Enclosing the natural occupation numbers of [CH₂CHCHNH₂]⁺

C₃H₆N⁺ is the planar all-trans zigzag CH₂–CH–CH–NH₂, numbered 1 to 4 in that order. Its chain bonds lie in the yz plane at ±30° to +y, with the even atoms towards +z, and all its angles are 120°. It has C1–C2 = 1.36, C2–C3 = 1.43, C3–N4 = 1.30, C–H = 1.09 and N–H = 1.01 Å. Ĥ is the Coulomb Hamiltonian of 4 π electrons (26 more are frozen) in 4 orbitals: π₁² π₂² of Hartree–Fock (RHF) in cc-pVDZ, and the 2 virtual π combinations closest to the STO-3G space. Its rounded integrals define a finite-basis problem, not the continuum one. Energies are in mEh, with totals counted from E(RHF) = −171.312 Eh. The Fock levels are π₁ −753 (60% on N4), π₂ −582 (48% on C2), π₃ −67 (43% on C3) and π₄ 141 (42% on C2). Percentages are uncertified weights of orbitals on atoms and, below, of vectors in excitations i → a of the RHF determinant (only the largest are listed).

ψ is the lowest of 20 ¹A′ states (in Cs), and n₁ ≥ … ≥ n₄ are the eigenvalues of its spin-summed one-electron density matrix. Given sharp floors L under its energy and β under the next level, bound them from the energies E and occupations of trial states φ: the normalized Møller–Plesset wavefunctions through a given order. Bounds are rounded outwards. Widths are taken from the printed bounds; other table entries, intermediate steps and diagnostics use unrounded values.

As an exception, sums of occupations come from their rounded bounds. The margin (±) from Weyl's inequality is rounded up.

The second ¹A′ level (88% π₂ → π₃), rounded down, is β = 268. A verified Cholesky factorization of Ĥ − β plus a rank-one term proves that only ψ lies below it (this step needs the whole matrix, and is not timed below). A converged Temple bound gives L ≈ −37.2644. By Eckart, the angle between φ and ψ has sin²θ ≤ (E − L)/(β − L). Half of any orbital's occupation is a probability, sin²α, and no measurement separates two states by more than their angle, so α moves by at most θ. By min–max this holds for each n_k.

Order 2 lies 2.0517 above L, so θ ≤ arcsin √(2.0517/305.264) ≈ 0.08208. Its n₃ = 0.0425 has α = 0.1463, so ψ's lies between 2 sin²(0.1463 − θ) and 2 sin²(0.1463 + θ), in [0.008, 0.103]. Its n₂ = 1.9591 has α = 1.4273, so ψ's lies between 2 sin²(1.4273 − θ) and 2 sin²(1.4273 + θ), in [1.899, 1.993]. Weyl's inequality with the trace distance gives only n₃ = 0.0425 ± 0.164, which does not even prove it positive. The last column divides by the uncertified true n₃ = 0.0676.
φ | dimension | ms to find φ | E − L | θ ≤ | true θ (uncertified) | n₂ of φ | of ψ | n₃ of φ | of ψ | width/n₃
RHF | 1 | <0.1 | 37.3 | 0.357 | 0.23 | 2 | [1.755, 2] | 0 | [0, 0.245] | 3.6
order 1 | 15 | 0.2 | 7.41 | 0.157 | 0.12 | 1.9785 | [1.867, 2] | 0.0222 | [0, 0.135] | 2.0
order 2 | 20 | 0.3 | 2.05 | 0.0821 | 0.068 | 1.9591 | [1.899, 1.993] | 0.0425 | [0.008, 0.103] | 1.4
order 3 | 20 | 0.3 | 0.593 | 0.0442 | 0.037 | 1.9483 | [1.916, 1.973] | 0.0543 | [0.029, 0.087] | 0.86
order 4 | 20 | 0.4 | 0.168 | 0.0235 | 0.019 | 1.9424 | [1.925, 1.958] | 0.0608 | [0.045, 0.078] | 0.49
order 6 | 20 | 0.5 | 0.0117 | 0.00619 | 0.0048 | 1.9378 | [1.9333, 1.9420] | 0.0660 | [0.0616, 0.0706] | 0.13
order 8 | 20 | 0.7 | 0.000695 | 0.00151 | 0.0011 | 1.9366 | [1.9355, 1.9377] | 0.0673 | [0.0662, 0.0685] | 0.034

With order 8's θ ≤ 0.00151:
occupation | φ's natural orbital | in φ | α | in ψ
n₁ | 99% π₁ | 1.9672 | 1.4425 | [1.9664, 1.9681]
n₂ | 99% π₂ | 1.9366 | 1.3918 | [1.9355, 1.9377]
n₃ | 78% π₃ | 0.0673 | 0.1845 | [0.0662, 0.0685]
n₄ | 78% π₄ | 0.0288 | 0.1204 | [0.0281, 0.0296]

The weak occupations, from n₃ on, add up to [0.0943, 0.0981], while 4 less the others gives [0.0942, 0.0981]. Between 0.02 and 1.98, a common rule for choosing active orbitals, lie n₁ to n₄, and provably no others. Lowering L by 0.1 would widen n₃ to [0.054, 0.082], by 1 to [0.032, 0.115] and by 10 to [0, 0.253].

Varying C2–C3, with new orbitals, order 8 gives:
C2–C3 | E − L | β − L | θ ≤ | n₂ of φ | of ψ | n₃ of φ | of ψ
1.30 Å | 0.000930 | 298 | 0.00177 | 1.9381 (π₂) | [1.9368, 1.9394] | 0.0655 (π₃) | [0.0642, 0.0668]
1.43 Å | 0.000695 | 305 | 0.00151 | 1.9366 (π₂) | [1.9355, 1.9377] | 0.0673 (π₃) | [0.0662, 0.0685]
1.60 Å | 0.000540 | 318 | 0.00131 | 1.9336 (π₂) | [1.9327, 1.9346] | 0.0694 (π₃) | [0.0684, 0.0704]
1.70 Å | 0.000498 | 328 | 0.00124 | 1.9317 (π₂) | [1.9307, 1.9326] | 0.0706 (π₄) | [0.0696, 0.0715]